The second [3,1]G level of four electrons on a many-valley donor of charge 10, by projecting the repulsion

In an isotropic effective-mass model, four electrons with spin and valley labels are bound to a fixed charge Z = 10. In the continuum and in effective hartree, H = Σᵢ(pᵢ²/2 − 10/rᵢ) + Σᵢ<ⱼ 1/rᵢⱼ. The sector [3,1]G has an orbital function of Young symmetry [3,1] (three electrons can share an orbital, but not four), L = 4 and even parity, with multiplets at E₁ ≤ E₂ ≤ …. Enclose E₂.

Bounds and ranges are rounded outwards (lower ends down, upper ends up), with levels without repulsion and the blocks' levels rounded down. The shares kept and each step's gap come from the printed numbers.

Without repulsion the orbitals lie at −50/n², and [3,1]G begins with 1s³5g at −152; 1s³6g at −151.389; 1s³7g at −151.021. So E₂ ≥ −151.389. As Z → ∞ the second level becomes 1s³6g. The hydrogenic Slater integrals of 1s³6g, in units of Z, are F⁰ = 5/8 for 1s²; F⁰ = 0.02778, G⁴ = 1.071×10⁻⁷ for 1s6g.

For a projector P on pair functions, Cauchy–Schwarz gives 1/r₁₂ ≥ P(P r₁₂ P)⁻¹P (Bazley). With a single function this replaces ⟨1/r₁₂⟩ by 1/⟨r₁₂⟩. At Z = 10 the six pairs of 1s³6g [3,1]G are:
pair | number | ⟨1/r₁₂⟩ | ⟨r₁₂⟩ | share kept
1s² [2]S | 3 | F⁰ = 6.250 | 0.2188 | 73%
1s6g [1,1]G | 2 | F⁰ − G⁴/9 = 0.2778 | 4.403 | 82%
1s6g [2]G | 1 | F⁰ + G⁴/9 = 0.2778 | 4.403 | 82%
Summed over pairs, that keeps 14.4 of a repulsion of 19.6.

Let P cover all pairs from 1s, 5g–6g, so that an electron outside this set feels no repulsion. Lower all omitted orbitals of each l to the first of them, written for instance ≥7g (Fox). This comparison Hamiltonian splits into blocks. The inner block, with all four in the set, has 148 states, starting at −137.267 and −136.837. The others have infinitely degenerate levels. Here are the lowest few, one for each symmetry of the core, which is named by its largest component:
1s³ [3]S + ≥7g: −136.286 − 50/49 ≥ −137.307
1s² [2]S + ≥2p, ≥4f: −95.429 − 50/4 − 50/16 ≥ −111.054
The first undercuts −136.837, so E₂ ≥ −137.307.

Next we add hydrogenic shells or compact orbitals r^(l+j) exp(−20r), j = 0, 1, …, whose one-electron levels are also replaced by lower bounds. Compact (1,1) means one s and one p in all. At each step E₂ lies above the lesser of the two block columns, and below full CI in the same orbitals, all verified in interval arithmetic. Gaps are relative to 18.662, the best CI energy's rise above −151.389, and times leave out the integrals and the other moves.
step | added | states | inner block's second level | lowest other block | CI | gap | seconds | other moves tried, and their gaps
1 | 1s, 5g–6g | 148 | −136.837 | [3]S + ≥7g at −137.307 | −131.626 | 30% | 1.6 | –
2 | compact (1,1) | 256 | −134.118 | [3]S + ≥7g at −134.588 | −131.931 | 14% | 0.2 | 7g–8g: 27%
3 | compact (2,2,1) | 1108 | −133.269 | [3]S + ≥7g at −133.739 | −132.274 | 7.9% | 0.4 | 7g–8g: 11%
4 | 7g–8g | 5772 | −133.399 | [3]S + ≥9g at −133.336 | −132.578 | 4.4% | 1.5 | compact (3,3,2,1): 5.9%
5 | compact (3,3,2,1) | 16861 | −133.142 | [3]S + ≥9g at −133.078 | −132.693 | 2.4% | 3.4 | 9g: 4.4%
6 | compact (5,4,3,2) | 45242 | −133.038 | [3]S + ≥9g at −132.975 | −132.727 | 1.7% | 16 | 9g: 2.4%
Step 4 moves the limiting block's ≥7g to ≥9g, worth 50(1/49 − 1/81) = 0.403, and the bound, now set by the inner block, gains 0.340. Thus −133.038 ≤ E₂ ≤ −132.727, from step 6.

These diagnostics are uncertified, and use unrounded values. The last CI state's repulsion of 17.7 comes mainly from the pair symmetries below. The fourth column is the share that the projection misses in each step's own CI state. The last is how far the second inner level, whichever state that then is, falls if this symmetry's repulsion is dropped.
symmetry | pairs | repulsion | missed at steps 1–6 | fall
[2]S | 3.00 | 17.2 | 27%, 6.6%, 3.1%, 3.1%, 2.2%, 1.8% | 17.6
[1,1]G | 2.00 | 0.387 | 15%, 15%, 15%, 0.22%, 0.23%, 0.23% | 0.450
[2]G | 1.00 | 0.193 | 15%, 15%, 15%, 0.22%, 0.23%, 0.23% | 0.210
In all 0.30 is missed, 99% of it in [2]S pairs, against a last gap of 0.311. Traces aside, the CI state (in brackets, the inner block's) has 2.999 (2.999) s and 1.000 (1.000) g electrons, and in unscreened orbitals it includes 55% (54%) 1s³7g, 29% (31%) 1s³6g, 13% (13%) 1s³5g and 0.63% (0.73%) 1s³8g.

The [3,1]G continuum starts at the lowest [3]S level of three electrons, which a separate calculation puts in [−132.06, −132.05]. So E₂ is bound by 0.66 to 0.99. Step 6's other eigenvalues put E₁ in [−133.338, −133.027]. With the inner block's next level in place of its second, the best step gives only E₃ ≥ −132.975, which proves no gap above E₂.

Beyond first order, Δ = E₂ + (109/72)Z² − 1.95833Z lies in [−1.233, −0.921]. Projection and CI at other charges give:
Z = 6 (1s, 5g–8g + 14 compact): E₂ in [−43.930, −43.667], Δ in [−1.180, −0.916]
Z = 18 (1s, 5g–7g + 14 compact): E₂ in [−456.801, −456.156], Δ in [−1.551, −0.905]